The best shape of cluster for the extended Hubbard model on the star lattice at n = 13/12

Spin-½ electrons move on an infinite two-dimensional lattice with sites A, B, C, D, E and F in each cell. Each cell's bonds, with the far end's cell offset in brackets, are of two types:
  α (in triangles): A–B, A–C, B–C, D–E, D–F, E–F, with t = 1
  β (between triangles): A–D, E–B(1,0), F–C(0,1), with t = 1.5
Each site has three bonds.

  H = Σ_bonds [−t T_ij + V n_i n_j] + Σ_sites U d_i,

with T_ij = Σ_σ (c†_iσ c_jσ + h.c.), n_i = n_i↑ + n_i↓ and d_i = n_i↑ n_i↓. Here V = −0.5 and U = 6. There are n = 13/12 electrons per site, or 13/2 per cell, and e is the ground-state energy per site.

Which of these clusters of five sites gives the highest lower bound on e? Sites are named by position, so B10 is site B of cell (1,0).
  (a) A00 B00 D00 F00 C01
  (b) A00 B00 C00 D00 E00
  (c) A00 D00 E00 F00 C01

Bounds are rounded outwards (lower ones down, upper ones up). Gaps come from the printed numbers.

Averaging a ground state over the lattice's symmetries keeps its energy and gives equivalent terms equal means. All sites are equivalent. So if a cluster operator h has the same total coefficient, for each type of term, as one cell of H − μ Σ n_i, then 6e − 6.5μ = ⟨h⟩, which is at least the lowest level λ of h over all sectors of particle number and Sᶻ. Each bound has its own best μ, and a cluster's means refer to a mixture of the lowest states of h with the right density. A cell has six α bonds and three β bonds, so with the sites numbered as listed, equal weights are:
cluster | bonds | shape | weight of a bond (α, β) | of a site
(a) | α 12 34, β 13 45 | path | 3, 3/2 | 6/5
(b) | α 12 13 23 45, β 14 | triangle, two dangling sites | 3/2, 3 | 6/5
(c) | α 23 24 34, β 12 45 | triangle, two dangling sites | 2, 3/2 | 6/5

Upper bounds come from trial states. Uncorrelated sites, filled at random so as to minimize just the on-site terms, have energy −73/192. A Hartree–Fock state in a doubled cell (local spins up to 0.42, a net spin of 0.02 per site, densities that differ by up to 0.26 on equivalent sites) gives e ≤ −1.0459. Separate strips holding 8/9 of the bonds, in matrix-product states of bond dimension 120, give e ≤ −1.2564. A gap is the distance from a lower bound to −1.2564, relative to the energy −73/192 + 1.2564 ≈ 0.8762 gained over the uncorrelated sites.

Each bound is at its best μ. N lists the particle numbers in one optimal mixture, with uncertified probabilities.
cluster | equal weights | optimized weights | gap | N | seconds
(a) | −1.8022 | −1.7152 | 52% | 5 (0.58), 6 (0.42) | 0.2
(b) | −1.7008 | −1.4864 | 26% | 5 (0.588), 6 (0.408), others (0.004) | 0.2
(c) | −1.5259 | −1.4616 | 23% | 5 (0.58), 6 (0.42) | 0.2

Cluster (c) is best either way. Here a cluster with more bonds always gives the better optimized bound. Reweighting helps (b) most, by 0.2144.

The weights of (a), at μ = 2.74, round to
  h = −1.9 T_12 − 4.1 T_34 − 2.99 T_13 − 1.51 T_45 + 8.63 d_1 + 3 d_2 + 13.3 d_3 + 9.56 d_4 + 1.51 d_5 − 0.87 n_1 n_2 − 2.13 n_3 n_4 − 0.38 n_1 n_3 − 1.12 n_4 n_5 − 4.87 n_1 − 1.46 n_2 − 6.82 n_3 − 3.62 n_4 + 0.33 n_5.
With 0, 1, 2, … electrons the lowest levels are about 0.00, −10.83, −19.25, −24.02, −27.17, −28.098, −28.104, −27.00, −25.38, −21.04, −14.88. The proved minimum gives e ≥ [−28.1040 + 2.74 × 6.5]/6 ≥ −1.7157. A separate certificate, not shown, has less rounded coefficients, and its own minimum over all particle numbers gives −1.7152.

The weights of (b), at μ = 2.56, round to
  h = −4.56(T_12 + T_13)/2 − 0.64 T_23 − 0.8 T_45 − 4.5 T_14 + 19.61 d_1 + 4.18(d_2 + d_3)/2 + 11.53 d_4 + 0.68 d_5 − 1.93(n_1 n_2 + n_1 n_3)/2 − 1.57 n_2 n_3 + 0.5 n_4 n_5 − 1.5 n_1 n_4 − 9.85 n_1 + 2.26(n_2 + n_3)/2 − 6.75 n_4 − 1.02 n_5.
The levels are about 0.00, −13.58, −22.98, −24.29, −25.35, −25.562, −25.555, −25.548, −25.33, −20.63, −12.72. The proved minimum gives e ≥ [−25.5622 + 2.56 × 6.5]/6 ≥ −1.4871. A separate certificate with less rounded coefficients gives −1.4864.

For (c), at μ = 2.61, h is the sum over rows of the coefficient times the average of the operators.
operators | equal share | mean at equal shares (uncertified) | optimized coefficient, rounded
T_ij on α bonds, total −6:
  T_23, T_34 | 2/3 | 0.71 | −3.26
  T_24 | 1/3 | 0.49 | −2.74
d_i, total 36:
  d_1, d_5 | 2/5 | 0.10 | 8.2
  d_2, d_4 | 2/5 | 0.22 | 24.24
  d_3 | 1/5 | 0.18 | 3.56
n_i n_j on α bonds, total −3:
  n_2 n_3, n_3 n_4 | 2/3 | 1.24 | −2.02
  n_2 n_4 | 1/3 | 1.29 | −0.98
n_i, total −15.66:
  n_1, n_5 | 2/5 | 1.00 | −4.23
  n_2, n_4 | 2/5 | 1.15 | −11.19
  n_3 | 1/5 | 1.12 | −0.24
The terms that leave no choice add −4.5(T_12 + T_45)/2 − 1.5(n_1 n_2 + n_4 n_5)/2.
The levels are about 0.00, −9.58, −17.31, −20.97, −24.03, −25.737, −25.731, −23.94, −21.84, −18.25, −13.32. The proved minimum gives e ≥ [−25.7368 + 2.61 × 6.5]/6 ≥ −1.4620. A separate certificate with less rounded coefficients gives −1.4616. Equal weights let ⟨T_23⟩ exceed ⟨T_24⟩ by 0.22, and the optimum brings both to about 0.64.

The gap 0.2052 of (c) splits among the terms of H by the difference of their uncertified means:
term | coefficient per site | mean in the bound | in the best trial state | part of the gap
T_ij on α bonds | −1 | 0.6449 | 0.4180 | 0.227
T_ij on β bonds | −0.75 | 1.3238 | 1.2341 | 0.067
d_i | 6 | 0.1674 | 0.1550 | −0.074
n_i n_j on α bonds | −0.5 | 1.1339 | 1.1530 | −0.010
n_i n_j on β bonds | −0.25 | 1.0442 | 1.0643 | −0.005

Two shapes can share H, each adding its own λ. Pairing (c) with (a) or (b) gains nothing at this precision.

Result: −1.4616 ≤ e ≤ −1.2564, a gap of 23%. The lower bound comes from the separate certificate for cluster (c). The best mean-field energy found, −1.0459, is too high by 0.2105 to 0.4157.

With U and V set to zero, the optimized bounds become (a) −2.3519, (b) −2.0170 and (c) −2.0123, so the lead is unchanged.